Weighted Anderson clusters for a spin-½ Heisenberg strip with five sites, one square and two pendant spins per cell

Each cell n ∈ ℤ has spins aₙ, bₙ, cₙ, dₙ and fₙ of length ½ (ħ = 1), and

H = Σₙ [aₙ·bₙ + dₙ·fₙ + aₙ·cₙ + cₙ·fₙ + cₙ·aₙ₊₁ + fₙ·cₙ₊₁].

Bound the ground-state energy per cell, e, by sharing each coupling among its copies in a finite cluster, equally and then optimally.

Gaps and percentage ranges come from the printed, rounded bounds, and the ranges are rounded outwards (lower ends down, upper ends up).

If the translates of K add up to H, then e is at least K's lowest level. All bounds are verified and rounded outwards. On the consecutive sites c₁, d₁, f₁, a₂, b₂, c₂ (written c₁…c₂), equal shares give

K = a₂·b₂ + d₁·f₁ + a₂·c₂ + c₁·f₁ + c₁·a₂ + f₁·c₂.

The sectors of K begin at −2.118 for total spin 0 (5 multiplets), −2.4513 for 1 (9), −0.866 for 2 (5) and 1.5 for 3 (1). The lowest is a root of 16λ⁴ + 48λ³ + 8λ² − 36λ − 7. So e ≥ −2.452.

On a₁…c₂, equal shares give

K = (1/2) (a₁·b₁ + a₂·b₂ + a₁·c₁ + a₂·c₂) + d₁·f₁ + c₁·f₁ + c₁·a₂ + f₁·c₂.

The sectors of K begin at −2.327 for total spin 0 (14 multiplets), −2.4972 for 1 (28), −1.922 for 2 (20), −0.723 for 3 (7) and 1.5 for 4 (1). So e ≥ −2.498.

The lowest multiplet has ⟨a₁·b₁⟩ = −0.69 and ⟨a₂·b₂⟩ = −0.33; ⟨a₁·c₁⟩ = −0.20 and ⟨a₂·c₂⟩ = −0.34. To first order, moving part of a positive coupling to a copy with a higher mean raises the level, though the joint optimum need not follow this for every copy. Optimizing and rounding gives

K = 0.1 a₁·b₁ + 0.9 a₂·b₂ + d₁·f₁ + 0.3 a₁·c₁ + 0.7 a₂·c₂ + c₁·f₁ + c₁·a₂ + f₁·c₂.

The sectors of K begin at −2.388 for total spin 0, −2.435 for 1, −2.230 for 2, −0.768 for 3 and 1.5 for 4. So e ≥ −2.435. This cluster's −2.434 in the table below uses the shares before rounding.

Matrix-product states of bond dimension χ give e ≤ −2.114 (χ = 2), −2.275 (χ = 4), −2.289 (χ = 8) and −2.292 (χ = 16 to 48). For 13 of the 33 clusters tried, picked by their results, the table has the lower bound with equal shares, that level's total spin, and the bound with optimized shares. A gap is the distance to −2.292 as a fraction of |e| ≈ 2.292.

cluster | spins | states | equal shares | total spin | gap | optimized | gap | time
c₁…c₂ | 6 | 64 | −2.452 | 1 | 7.0% | −2.452 | 7.0% | 0.01 s
b₁…c₂ | 7 | 128 | −2.452 | degenerate | 7.0% | −2.452 | 7.0% | 0.02 s
a₁…c₂ | 8 | 256 | −2.498 | 1 | 9.0% | −2.434 | 6.2% | 0.05 s
b₁…d₂ | 8 | 256 | −2.452 | degenerate | 7.0% | −2.452 | 7.0% | 0.01 s
c₁…f₂ | 8 | 256 | −2.498 | 1 | 9.0% | −2.434 | 6.2% | 0.05 s
d₁…a₃ | 8 | 256 | −2.659 | 0 | 16% | −2.659 | 16% | 0.01 s
f₁…b₃ | 8 | 256 | −2.659 | 0 | 16% | −2.659 | 16% | 0.01 s
c₁…a₃ | 9 | 512 | −2.491 | ½ | 8.7% | −2.416 | 5.4% | 0.06 s
c₁…b₃ | 10 | 1024 | −2.496 | 1 | 8.9% | −2.385 | 4.1% | 0.07 s
c₁…c₃ | 11 | 2048 | −2.372 | 3/2 | 3.5% | −2.338 | 2.0% | 0.2 s
b₁…c₃ | 12 | 4096 | −2.372 | degenerate | 3.5% | −2.338 | 2.0% | 0.3 s
a₁…c₃ | 13 | 8192 | −2.396 | 3/2 | 4.5% | −2.336 | 1.9% | 0.6 s
c₁…a₄ | 14 | 16384 | −2.418 | 1 | 5.5% | −2.336 | 1.9% | 2 s

So −2.336 ≤ e ≤ −2.292. The lower bound comes from the row c₁…a₄, whose shares are listed below. The cluster d₁…a₃, which cuts c₁·f₁, c₁·a₂ on the left and a₃·b₃, a₃·c₃, f₂·c₃ on the right, leaves an optimized gap of 0.367, which is 2.6 times the 0.142 of a₁…c₂, which cuts c₀·a₁, f₀·c₁ on the left and c₂·f₂, c₂·a₃ on the right.

On c₁…a₄, the rounded shares below, listed from left to right, prove e ≥ −2.336. At the optimum, some state of the lowest level gives all copies of a term one mean. The means are uncertified.

term | copies' means at equal shares | new shares | common mean at the optimum | trial state
aₙ·bₙ | −0.53, −0.62 | 0.48, 0.52 | −0.528 | −0.541
dₙ·fₙ | −0.41, −0.54, −0.70 | 0.48, 0.49, 0.03 | −0.527 | −0.541
aₙ·cₙ | −0.33, −0.28 | 0.64, 0.36 | −0.318 | −0.303
cₙ·fₙ | −0.40, −0.25, −0.20 | 0.29, 0.64, 0.07 | −0.315 | −0.303
cₙ·aₙ₊₁ | −0.32, −0.21, −0.50 | 0.3, 0.68, 0.02 | −0.323 | −0.303
fₙ·cₙ₊₁ | −0.40, −0.34 | 0.65, 0.35 | −0.325 | −0.303

The classical energy is −1.5, so fluctuations deepen it by 52.8 to 55.8%. Linear spin-wave theory gives −2.1923, above [−2.336, −2.292].

With coupling J on fₙ·cₙ₊₁, the cluster a₁…c₂ has these rounded best shares. The upper bounds use χ ≤ 16.

J | equal-share bound | shares of aₙ·bₙ | aₙ·cₙ | e ≥ | e ≤
0.25 | −2.253 | 0.2, 0.8 | 0.4, 0.6 | −2.201 | −2.127
0.5 | −2.314 | 0.2, 0.8 | 0.4, 0.6 | −2.259 | −2.168
1.5 | −2.747 | 0.1, 0.9 | 0.2, 0.8 | −2.671 | −2.470
2 | −3.040 | 0, 1 | 0, 1 | −2.945 | −2.701